Ground-state energy in 9 dimensions of matter with the Gaussian core exp(−2r²)

Identical classical particles lie in 9 dimensions at mean density 1, with the pair energy v(r) = exp(−2r²). Bound e₀, the infimum of the energy per particle e over all periodic configurations, with any cell and any number of particles in it.

Bounds are rounded outwards (lower ones down, upper ones up). Gaps come from the printed bounds, and shares of the slack are rounded so that they add up.

Write v = s + w with s ≥ 0 and ŵ ≥ 0. This Gaussian has v̂(0) = (π/2)^(9/2) = 7.630, more than v(0) = 1, so take w = v and s = 0. Poisson summation gives
e = b + ½ Σ n s(r) + ½ Σ m ŵ(k),
where n is the mean number of partners at distance r, m ≥ 0 is the Bragg intensity at |k| > 0 (1 for each reciprocal vector of a lattice), and transforms use exp(−2πik·x). Both sums are nonnegative, as in Onsager's argument, so e₀ ≥ b = [ŵ(0) − w(0)]/2 ≈ (7.6302619 − 1)/2, which rounds down to 3.315130.

The lowest six of 8 crystals, with the nonzero sum taken over all shells and its tail bounded:
crystal | first two r (n) | first two k (m) | ½ Σ m ŵ | e, at most
D₉⁺ | 1.414 (144), 1.5 (256) | 1.414 (144), 1.5 (256) | 0.043154 | 3.35829
A₉⁺⁵ | 1.331 (90), 1.488 (90) | 1.344 (90), 1.503 (252) | 0.06019 | 3.37532
A₉⁺² | 1.344 (90), 1.503 (252) | 1.331 (90), 1.488 (90) | 0.06428 | 3.37941
D₉* | 1.08 (18), 1.527 (144) | 1.309 (144), 1.852 (2034) | 0.116614 | 3.43175
A₉* | 1.078 (20), 1.438 (90) | 1.244 (90), 1.76 (1260) | 0.165931 | 3.48107
D₉ | 1.309 (144), 1.852 (2034) | 1.08 (18), 1.527 (144) | 0.22734 | 3.54247

The sums can't both be small. For any radial Schwartz function g, Σ n g(r) − Σ m ĝ(k) = ĝ(0) − g(0), so g ≤ s and ĝ ≥ −ŵ give Cohn and Kumar's bound e₀ ≥ b + [ĝ(0) − g(0)]/2. One shell, the same in r and k, satisfies this identity for every cubic in x = πr² times e⁻ˣ if 8x² − 78x + 143 = 0 and n = m = eˣ/((4/9)x − 1). The larger root is x = 7.302, so r = 1.5246 and n = 660.6. A cubic can thus gain at most (660.6/2)(0 + 7.965×10⁻⁵), which rounds up to 0.0264. With x = πr² and y = πk², the transform takes x, x², x³ times e⁻ˣ to 4.5 − y, 24.75 − 11y + y², 160.875 − 107.25y + 19.5y² − y³ times e⁻ʸ. So
g = (−0.133 − 0.0322x + 0.0163x² − 0.0013x³) e⁻ˣ has
ĝ = (−0.0836125 − 0.007675y − 0.00905y² + 0.0013y³) e⁻ʸ.
Interval arithmetic proves both inequalities for this pair, which gains 0.02469375: e₀ ≥ 3.339.

Optimized polynomials, verified in the same way. Gaps are relative to the correlation energy, 0.4568, by which the upper bound undercuts the 3.8151 of uncorrelated particles. The shells (uncertified) are the first with a weight over 0.001 in the relaxed optimum, the cheapest n, m ≥ 0 that obey Poisson's formula to that degree. No configuration need have them.
degree | r (n) | k (m) | lower bound | gap | seconds
3 | 1.525 (661) | 1.525 (661) | 3.3414 | 3.7% | 0.06
7 | 1.474 (437), 2.114 (7732) | 1.474 (437), 2.114 (7732) | 3.35208 | 1.4% | 0.08
11 | 1.464 (402), 2.053 (5143) | 1.464 (402), 2.053 (5143) | 3.35440 | 0.85% | 0.1
19 | 1.46 (391), 2.032 (4417) | 1.461 (391), 2.032 (4417) | 3.35511 | 0.70% | 0.09
31 | 1.46 (390), 2.03 (4348) | 1.46 (390), 2.03 (4348) | 3.35518 | 0.68% | 0.2
So 3.35518 ≤ e₀ ≤ 3.35829.

On the D₉⁺ crystal, the slack n (s − g)/2 or m (ŵ + ĝ)/2 of the last g is shared as 17.2% at r = 1.414, 11.4% at r = 1.5, 1.4% at r = 2, 41.3% at k = 1.414, 23.7% at k = 1.5, 1.7% at k = 2 and 3.3% farther out.

With the g of degree 31, Σ n (s − g) is at most twice the gap of 0.00311 in any configuration at least as good as the best crystal here. For r ≤ 1.15, s − g ≥ 0.0016, so a particle averages at most 3.9 partners there, where an ideal gas has 12.